A ±J spin glass on the square lattice, repeating every 24 sites

The infinite square lattice consists of the integer points (x, y), with metric R² = x² + y². Spins σ = ±1 have H = −Σ J σσ′, with bonds on the pairs at R² = 1. The couplings have periods (6,0) and (0,4). Counting x from 0 along each row, the rows y = 0 to 3 of a cell are abcdef, ghijkl, mnopqr, stuvwx. Two letters name a bond, which may cross into the next cell. Unless listed, J = 1.

Sample 1: J = −1 on bh, cu, de, ew, fl, fx, gl, ij, jp, lr, ou, pv, qw, tu.
Sample 2: J = −1 on cd, de, fl, gm, st.
Sample 3: J = −1 on ab, as, cd, dv, ek, gh, hi, hn, ij, kq, pq, pv, rx, tu, vw.
Sample 4: J = −1 on bh, ew, mr.

Bound each sample's ground-state energy per cell, E₀, over all configurations of the infinite lattice.

Per cell, E = −S + 2W, where S is the sum of the strengths |J|, and W is that sum over the broken (positive) terms. A loop with a negative product of J is frustrated: it must break a bond. If such loops are weighted so that those through each term add to at most its strength, their total weight is at most W. Those tried here repeat no letter, and loops must close in the infinite lattice.

Sample 1 has S = 48. Its shortest candidates have 4 terms (abhg, afxs, bcih, cdji, cdvu, dekj, eflk, jkqp, klrq, qrxw), and the best weights give W ≥ 6.
The certificate puts weight 1 on afxs, bcih, cdvu, eflk, jkqp, qrxw. So E₀ ≥ −48 + 2·6 = −36.
Setting σ = −1 only on d, j, k, l, u, v, w breaks bh, cd, ek, fx, kq, wx, so W = 6 and E₀ = −36. A ground state can break terms with spare strength only at zero density, and here these are ab, ag, bt, de, dj, ew, gh, gl, gm, hn, ij, io, lr, mn, mr, ms, no, nt, op, ou, pv, st, tu, vw.

Sample 2 has S = 48. Its shortest candidates have 4 terms (abts, aflg, cdji, cdvu, dekj, dewv, eflk, ghnm, glrm, mnts), and the best weights give W ≥ 5.
The certificate puts weight 1 on abts, aflg, cdvu, dekj, ghnm. So E₀ ≥ −48 + 2·5 = −38.
Setting σ = +1 on the whole cell breaks cd, de, fl, gm, st, so W = 5 and E₀ = −38.

Sample 3 has S = 48. Its shortest candidates have 4 terms (afxs, bcih, bcut, dekj, eflk, ijpo, klrq, mrxs, nout, opvu, pqwv, qrxw), and the best weights give W ≥ 7.
The certificate puts weight 1 on bcih, dekj, ijpo, klrq, mrxs, nout, pqwv. So E₀ ≥ −48 + 2·7 = −34.
Setting σ = +1 only on b, c, h, i, q, w, x, and reversing all spins with each step of (0,4), breaks ek, hi, io, pv, qr, sx, tu, so W = 7 and E₀ = −34. Strength is spare on ab, af, ag, as, bt, cd, cu, dv, ef, ew, fl, fx, gh, gl, gm, hn, mn, st, uv, wx.

Sample 4 has S = 48. Its shortest candidates have 4 terms (abhg, bcih, dewv, efxw, glrm, mrxs), and the best weights give W ≥ 3.
The certificate puts weight 1 on abhg, efxw, glrm. So E₀ ≥ −48 + 2·3 = −42.
Setting σ = +1 on the whole cell breaks bh, ew, mr, so W = 3 and E₀ = −42.

All this took 0.3 s, with the cell's loops already listed.